Zero-point isotope shift between ²⁸Si¹⁴N⁻ and ²⁹Si¹⁴N⁻

The ¹Σ⁺ state of ²⁸Si¹⁴N⁻, not rotating, is modelled in cm⁻¹ on the whole line by

H = −6.52113 d²/dx² + V, V = 48720y² + 2400y³ + 1800y⁴ − 1000y⁵, y = 1 − e⁻ˣ < 1.

Here x = 1.9(r − 1.603) for a bond length r in Å, and the reduced mass 9.33213 u gives the kinetic coefficient K = 6.52113. V was fitted to CCSD(T)/def2-TZVPPD energies from 1.39 to 1.89 Å (rms error 3 cm⁻¹ about its unrounded minimum) and made to keep a single well outside that range; the rounded numbers define H.

For ²⁹Si¹⁴N⁻ (reduced mass 9.44076 u) V is the same and K = 6.4461. With E(K) the lowest eigenvalue, bound Δ = E(6.52113) − E(6.4461), and the rms spread of r in ²⁸Si¹⁴N⁻. All claims are about this model, not about experiment.

Bounds, including derived ones and any figure marked "at least", are rounded outwards (lower ones down, upper ones up). Percentages of Δ come from the printed bounds, and ⟨V⟩ is the printed upper bound less the kinetic energy.

Sturm's theorem gives V ≥ 48140(y + 0.00024)² − 0.22, a Morse curve, so at each K used below

E(K) ≥ 1.00024√(48140K) − K/4 − 0.22.

This is 558.57 for ²⁸Si¹⁴N⁻ and 555.36 for ²⁹Si¹⁴N⁻. The state exp(−px − be⁻ˣ) has kinetic energy Kp/2. For ²⁸Si¹⁴N⁻, p = 86.04 and b = 86.5 give 280.53901 and ⟨V⟩ ≈ 281.74067, so E ≤ 562.27968, with energy variance 6.290. For ²⁹Si¹⁴N⁻, p = 86.54 and b = 87 give 278.92275 and ⟨V⟩ ≈ 280.12076, so E ≤ 559.04351, with energy variance 6.172. From V ≥ 48000y², the next levels are at least 1663 and 1654. Temple's inequality subtracts 6.290/1100.7 and 6.172/1095.0, leaving the lower bounds 562.27395 and 559.03786.

Subtracting gives −0.5 ≤ Δ ≤ 7.0 with the Morse bound, which does not even fix the sign. But H is linear in K, so E(K) is concave, and the slope Δ/0.07503 lies between those of chords reaching a distance h further out on either side, to fictitious masses. Errors in E are then multiplied by 0.07503/h, while curvature costs more as h grows. With h = 1, the Morse formula gives E(7.52113) ≥ 599.76 and E(5.4461) ≥ 510.57, so

(599.76 − 562.27968)/1 ≤ Δ/0.07503 ≤ (559.04351 − 510.57)/1, or 2.81 ≤ Δ ≤ 3.64.

The table repeats this with three grades of bound on E, each also calculated at the fictitious masses. The last multiplies the trial state by a sextic in y (5 ms per mass), which gives [562.277741, 562.277742] and [559.041599, 559.041600] for the two real ones.

Δ from | Morse | Temple | Temple, 7 functions
subtraction | [−0.5, 7.0] | [3.230, 3.242] | [3.236141, 3.236143]
h = 3 | [2.8, 3.9] | [2.92, 3.76] | [2.92, 3.76]
h = 1 | [2.81, 3.64] | [3.11, 3.39] | [3.11, 3.39]
h = 0.3 | [2.2, 4.2] | [3.188, 3.286] | [3.190, 3.285]
h = 0.06 | [−1.5, 7.9] | [3.212, 3.261] | [3.219, 3.254]
h = 0.01 | [−25, 31] | [3.18, 3.29] | [3.225, 3.247]

With the Morse bound, chords at h = 1 narrow the width from 232% of Δ to 26%. With Temple's, subtraction (0.37% of Δ) beats the best chords (1.5%, at h = 0.06). With 7 functions, subtraction (6.2×10⁻⁵% of Δ) beats the best chords (0.68%, at h = 0.01). The table's best ends give 3.236141 ≤ Δ ≤ 3.236143 cm⁻¹. The harmonic rule √48720·(√6.52113 − √6.4461) = 3.25201 is too high by at least 0.015; less the Morse term 0.07503/4 it is 3.23325, too low by at least 0.0028.

The slope dE/dK is ⟨−d²/dx²⟩. Chords to K = 6.52113 ± 0.007, with 11 functions, put it between 42.9946 and 43.0179, so Heisenberg's inequality gives Var x ≥ 1/(4·43.0179). In the other direction, the sum rule Σₙ(Eₙ − E₀)|x₀ₙ|² = 6.52113 gives Var x ≤ 6.52113/(E₁ − E₀). From V ≥ 48300(y + 0.001)² − 5, E₂ ≥ 2763, and Lehmann's method with 10 functions proves E₁ − E₀ ≥ 1115.88. Dividing by the scale 1.9 Å⁻¹, the rms spread of r in ²⁸Si¹⁴N⁻ lies in [4.012, 4.024] pm. A grid solution has 4.018 pm, with 0.53% of the sum rule beyond n = 1 (both uncertified). The harmonic value 4.00300 pm is too low by at least 0.0090 pm.

Gaps and ratios use the printed bounds unless stated. Intermediate decimals and uncertified values are each rounded from full precision.